Six strictly correlated electrons in a dome-shaped cloud

In continuous three-dimensional space, six electrons have a density ρ ∝ (1 − r²/4)² for r < 2. Pairs at distance d repel with w = exp(−d/2)/d. V is the least mean repulsion of any plan, a joint distribution of the 6 positions with density ρ.

Bounds on V are rounded outwards (lower ones down, upper ones up), and percentages come from the printed numbers unless stated otherwise.

A first bound uses only ∫r²ρ = 6·(4/3) = 8. As Σ_{i<j} d² = 6Σ|r_i|² − |Σr_i|², the mean d² of the 15 pairs is at most (2/5)·8 = 3.2, and since w is falling and convex in d², V is at least 15 times w at that d²: V ≥ 3.42.

Upper bounds. The mean number N(r) within r is 1, 2, … at r = 0.709, 0.929, 1.11, 1.28, 1.48. Cut ρ into 2400 thin shells of equal weight, deal them into 400 equally likely configurations, optimize each one's angles and rotate it at random. Placing electrons at N(r) = t, 1 + t, 2 + t, … for 0 < t < 1 gives V ≤ 4.1676, the zigzag t, 2 − t, 2 + t, 4 − t, 4 + t, … gives 4.1271, and annealing the deal gives 4.1227 (9 s).

Lower bounds. Suppose w ≥ g = u(r) + u(r′) + Σ_{l≤L} K_l(r, r′) P_l(cos θ) at all radii and mutual angles θ, where each kernel K_l is positive semidefinite. Summed over all pairs and self-pairs, its term is a sum of squared multipole moments, which average at least those of ρ (zero for l > 0). So V ≥ 5∫ρu + ½∬ρρK₀ − ½Σ∫ρK_l(r, r). A semidefinite program finds g in 18 radial splines, and interval arithmetic checks it everywhere, lowering it slightly where needed. Gaps to the best plan are relative to its repulsion:
L | unknowns | V ≥ | gap | time | g at r = r′ = 1.1
0 | 171 | 2.6149 | 37% | 5 s | 0.151
1 | 342 | 3.9771 | 3.5% | 9 s | 0.288 + 0.190 cos θ
2 | 513 | 4.1139 | 0.21% | 6 s | 0.333 + 0.256 cos θ + 0.075 P₂
3 | 684 | 4.1140 | 0.21% | 10 s | 0.333 + 0.256 cos θ + 0.075 P₂
4 | 855 | 4.1141 | 0.21% | 10 s | 0.333 + 0.256 cos θ + 0.075 P₂
Terms of g under 0.0005 in size are left out.

So 4.1141 ≤ V ≤ 4.1227. What follows is uncertified. In the best plan, multipole fluctuations account for 4% of the unrounded gap (l = 0), 27% (l = 1), 22% (l = 2) and 4% (l = 3). The rest is any other l, w − g on the plan's pairs, and discretization.

The bound's derivative approximates the Kantorovich potential v = δV/δρ; a trap −v would balance the repulsion. The last three columns are averages over the best plan, for an electron at r and for the count within r:
r | N(r) | ρ | v − v(1.7) | outward force | distance to nearest neighbour | count's variance
0.4 | 0.20 | 0.72 | 1.50 | 1.0 | 1.3 | 0.16
0.59 | 0.61 | 0.65 | 1.29 | 1.2 | 1.3 | 0.24
0.74 | 1.12 | 0.58 | 1.10 | 1.3 | 1.3 | 0.19
0.86 | 1.65 | 0.52 | 0.946 | 1.3 | 1.3 | 0.31
0.97 | 2.22 | 0.46 | 0.802 | 1.3 | 1.3 | 0.30
1.1 | 2.95 | 0.38 | 0.635 | 1.3 | 1.3 | 0.62
1.2 | 3.54 | 0.32 | 0.512 | 1.2 | 1.3 | 0.68
1.3 | 4.11 | 0.26 | 0.395 | 1.1 | 1.3 | 0.38
1.4 | 4.64 | 0.20 | 0.286 | 1.1 | 1.4 | 0.55
1.6 | 5.48 | 0.10 | 0.0881 | 0.91 | 1.6 | 0.25
1.7 | 5.75 | 0.060 | 0 | 0.84 | 1.6 | 0.19

How closely the rounded series for g follow w at r = r′ = 1.1 (rounded and not yet lowered, they can slightly exceed it):
θ | w | L = 1 | L = 2 | L = 4
15° | 3.017 | 0.472 | 0.648 | 0.648
30° | 1.321 | 0.453 | 0.602 | 0.602
45° | 0.780 | 0.422 | 0.533 | 0.533
60° | 0.524 | 0.383 | 0.452 | 0.452
75° | 0.382 | 0.337 | 0.369 | 0.369
90° | 0.295 | 0.288 | 0.296 | 0.296
105° | 0.239 | 0.239 | 0.237 | 0.237
120° | 0.202 | 0.193 | 0.196 | 0.196
150° | 0.163 | 0.123 | 0.158 | 0.158
180° | 0.151 | 0.098 | 0.152 | 0.152

Each program's dual is a relaxed pair distribution. In any plan 6 + 2⟨Σ_{i<j} P_l(cos θ)⟩ is a mean square, but these distributions need to keep it nonnegative only for l ≤ L:
l | L = 1 | L = 2 | L = 4 | plan
1 | 0.1 | 0.1 | 0.1 | 0.2
2 | −7 | 0.2 | 0.2 | 0.1
3 | 14 | 0.8 | 1.2 | 1.1
4 | 12 | 19 | 19 | 18
5 | −1.7 | −0.2 | −0.4 | 1.9
6 | 4 | 6 | 6 | 4

Some of the plan's configurations, as radii and angles from the outermost, with their repulsion before rounding:
1.4 at 0°, 1.4 at 90°, 1.3 at 89°, 1.3 at 169°, 0.89 at 95°, 0.32 at 81°: repulsion 4.12
1.5 at 0°, 1.5 at 93°, 1.1 at 89°, 1.1 at 174°, 0.85 at 89°, 0.46 at 76°: repulsion 4.12
1.6 at 0°, 1.5 at 95°, 1.1 at 88°, 1.0 at 176°, 0.81 at 85°, 0.55 at 74°: repulsion 4.11
1.6 at 0°, 1.6 at 97°, 1.0 at 86°, 1.0 at 176°, 0.77 at 83°, 0.62 at 77°: repulsion 4.10
1.7 at 0°, 1.5 at 96°, 1.1 at 88°, 0.98 at 177°, 0.71 at 78°, 0.68 at 77°: repulsion 4.11